Choosing moments to bound the energy of a seven-site piece of the triangular lattice in the Hubbard model

The sites, with one orbital each, lie on a triangular grid:

 1   2   3
   4   5   6
     7

The 11 nearest-neighbour bonds are 1–2–3, 4–5–6, 1–4, 2–4, 2–5, 3–5, 3–6, 4–7 and 5–7. The Hamiltonian is H = −t Σ hᵢⱼ + U Σ nᵢ↑nᵢ↓, where hᵢⱼ = Σσ (c†ᵢσ cⱼσ + h.c.) hops along a bond. Here t = 1 and U = 4, so energies are in units of t.

E₀ is the lowest energy of this finite lattice model with four electrons. Which of nine families of constraints raise a lower bound on it most?

Bounds are rounded outwards (lower ones down, upper ones up), and in the table of candidates, shares between 1.5% and 2% are rounded down. Unless stated otherwise, gaps and percentages come from the printed numbers.

The one-electron levels are −3.445, −1.279, −0.618, 0.572, 1.258, 1.618 and 1.894, so four free electrons close a shell below a gap of 0.661, at a total of −9.45. With the interaction, the best determinant found, with Sᶻ = 1, gives E₀ ≤ −7.2316, and a Lanczos vector of spin 0 over 441 determinants gives E₀ ≤ −7.7956. Their difference, 0.5640, serves as the correlation energy.

A ground state makes the matrix ⟨A†B⟩ positive semidefinite for A, B in any list of operators, and has ⟨A†(Σnᵢ − 4)⟩ = 0, so the least ⟨H⟩ under these conditions is a lower bound. The first list has 1, cᵢσ, nᵢ, nᵢ↑nᵢ↓, cᵢ↑cᵢ↓, the spins Sᵢ and their adjoints. Averaging over spin rotations leaves 161 unknown moments, and the bound is −9.4475, which up to rounding is no better than dropping the interaction. No state has the optimal moments found. They make site 4 empty, single and double with probabilities p₀ = 0.249, p₁ = 0.751 and p₂ = 0.000, for which Cauchy–Schwarz limits √(⟨h₁₄⟩² + ⟨h₂₄⟩² + ⟨h₄₅⟩² + ⟨h₄₇⟩²) to √(8p₁)(√p₀ + √p₂) = 1.22, yet they have √(1.224² + 1.048² + 0.536² + 0.771²) = 1.86.

At site 3 the equations of motion are
  [c₃↑, H] = −c₂↑ − c₅↑ − c₆↑ + 4n₃↓c₃↑,
  [n₃↓c₃↑, H] = 4n₃↓c₃↑ − (n₃↓c₂↑ − S⁻₃c₂↓ + c†₂↓c₃↑c₃↓) − (n₃↓c₅↑ − S⁻₃c₅↓ + c†₅↓c₃↑c₃↓) − (n₃↓c₆↑ − S⁻₃c₆↓ + c†₆↓c₃↑c₃↓).
They suggest some of these nine candidates, each taken together with adjoints, spin-rotated images and i ↔ j:
- Hubbard operators: nᵢ↓cᵢ↑ on the 7 sites
- singlet pairs: cᵢ↑cⱼ↓ − cᵢ↓cⱼ↑ on the 11 bonds
- triplet pairs: cᵢ↑cⱼ↑ on the 11 bonds
- spin-dressed electrons: Sᶻᵢcⱼ↑ + S⁻ᵢcⱼ↓ on the 11 bonds
- pair-dressed holes: c†ⱼ↓cᵢ↑cᵢ↓ on the 11 bonds
- spin twists: Sᵢ×Sⱼ on the 11 bonds
- assisted hops: Σσ (nᵢ,−σ − ½)c†ᵢσ cⱼσ on the 11 bonds
- distant spin dressings: Sᶻᵢcₖ↑ + S⁻ᵢcₖ↓ on the 9 pairs i, k two bonds apart
- three-site density matrices: ρ ⪰ 0 on the 18 connected triples

Each round tries every candidate left. The table gives the share of the remaining gap that it closes, and the best is kept. A row ends when its family is kept. Nothing tried in round 6 reaches 2%, so we stop there. Figures for sets whose bounds aren't printed use unrounded values.

candidate | round 1 | round 2 | round 3 | round 4 | round 5 | round 6
Hubbard operators | 59% | 49%
singlet pairs | 15% | 16% | 19% | 5% | 4% | 1.9%
triplet pairs | 0% | 4% | 0.5% | 0.2% | 0% | <0.1%
spin-dressed electrons | 0% | 33% | 68%
pair-dressed holes | 48% | 40% | 25% | 38% | 45%
spin twists | 0% | 0% | 0% | 0% | 0% | 0%
assisted hops | 37% | 15% | 20% | 7% | 2% | 1.6%
distant spin dressings | 0% | 1.9% | 39% | 43%
three-site density matrices | 69%

round | added | moments | largest block | seconds for the kept set | E₀ ≥ | gap/correlation energy
1 | three-site density matrices | 1445 | 14 | 3.0 | −8.3007 | 90%
2 | Hubbard operators | 1448 | 14 | 2.6 | −8.0513 | 45%
3 | spin-dressed electrons | 1612 | 36 | 3.0 | −7.8770 | 14%
4 | distant spin dressings | 2063 | 54 | 5.0 | −7.8420 | 8.2%
5 | pair-dressed holes | 2563 | 76 | 8.9 | −7.8211 | 4.5%

The spin-dressed electrons work together with the three-site density matrices: they raise the bound by under 0.001 in round 1, but by 0.169 in round 2. Once the three-site density matrices are in, the gain from assisted hops falls from 0.616 to 0.076. Leaving one family out of the final set multiplies its gap by 2.8 (three-site density matrices), 3.8 (Hubbard operators), 4.4 (spin-dressed electrons), 2.00 (distant spin dressings) and 1.82 (pair-dressed holes).

Here are some uncertified moments of the optima found, beside the trial state's.

moment | round 1 | round 2 | round 5 | trial state
⟨n₁⟩ | 0.554 | 0.587 | 0.594 | 0.590
⟨n₂⟩ | 0.552 | 0.520 | 0.482 | 0.469
⟨n₃⟩ | 0.631 | 0.645 | 0.670 | 0.691
⟨n₄⟩ | 0.616 | 0.623 | 0.631 | 0.643
⟨n₅⟩ | 0.617 | 0.619 | 0.615 | 0.617
⟨n₁↑n₁↓⟩ | 0.009 | 0.013 | 0.020 | 0.023
⟨n₂↑n₂↓⟩ | 0.017 | 0.028 | 0.027 | 0.026
⟨n₃↑n₃↓⟩ | 0.028 | 0.038 | 0.046 | 0.050
⟨n₄↑n₄↓⟩ | 0.030 | 0.042 | 0.052 | 0.056
⟨n₅↑n₅↓⟩ | 0.035 | 0.050 | 0.052 | 0.053
⟨h₁₂⟩ | 0.734 | 0.743 | 0.716 | 0.696
⟨h₁₄⟩ | 0.945 | 0.978 | 0.993 | 1.033
⟨h₂₃⟩ | 0.628 | 0.580 | 0.472 | 0.426
⟨h₂₄⟩ | 0.842 | 0.836 | 0.889 | 0.915
⟨h₂₅⟩ | 0.830 | 0.782 | 0.787 | 0.797
⟨S₁·S₂⟩ | −0.057 | −0.039 | −0.046 | −0.041
⟨S₁·S₄⟩ | −0.122 | −0.124 | −0.159 | −0.175
⟨S₂·S₃⟩ | −0.006 | 0.002 | −0.025 | −0.019
⟨S₂·S₄⟩ | −0.129 | −0.143 | −0.110 | −0.114

The mean occupations per one-electron orbital, each rounded on its own, are:

level | round 1 | round 2 | round 5 | trial state
−3.445 | 1.996 | 1.952 | 1.929 | 1.930
−1.279 | 1.536 | 1.621 | 1.724 | 1.815
−0.618 | 0.325 | 0.307 | 0.190 | 0.084
0.572 | 0.029 | 0.044 | 0.061 | 0.070
1.258 | 0.072 | 0.035 | 0.040 | 0.041
1.618 | 0.020 | 0.023 | 0.033 | 0.035
1.894 | 0.022 | 0.018 | 0.024 | 0.025

With the multipliers checked in interval arithmetic, the families kept give −7.8211 ≤ E₀ ≤ −7.7956. For other values of U, here is the bracket with the first list and Hubbard operators, and the share of it that one more family closes.

U | −8 | −2 | 1 | 2 | 8 | 16
E₀ ≤ | −19.074 | −10.999 | −8.886 | −8.439 | −7.077 | −6.520
E₀ ≥ | −19.693 | −11.229 | −8.979 | −8.733 | −8.184 | −7.923
singlet pairs | 0% | 0% | 0% | 0% | 2% | 1%
triplet pairs | 0% | 0% | 0% | 0% | 0% | 0%
spin-dressed electrons | 11% | 41% | 78% | 78% | 66% | 65%
pair-dressed holes | 20% | 26% | 45% | 36% | 20% | 13%
spin twists | 0% | 0% | 0% | 0% | 0% | 0%
assisted hops | 4% | 2% | 11% | 16% | 28% | 34%
distant spin dressings | 8% | 38% | 68% | 64% | 41% | 26%
three-site density matrices | 33% | 39% | 63% | 63% | 63% | 65%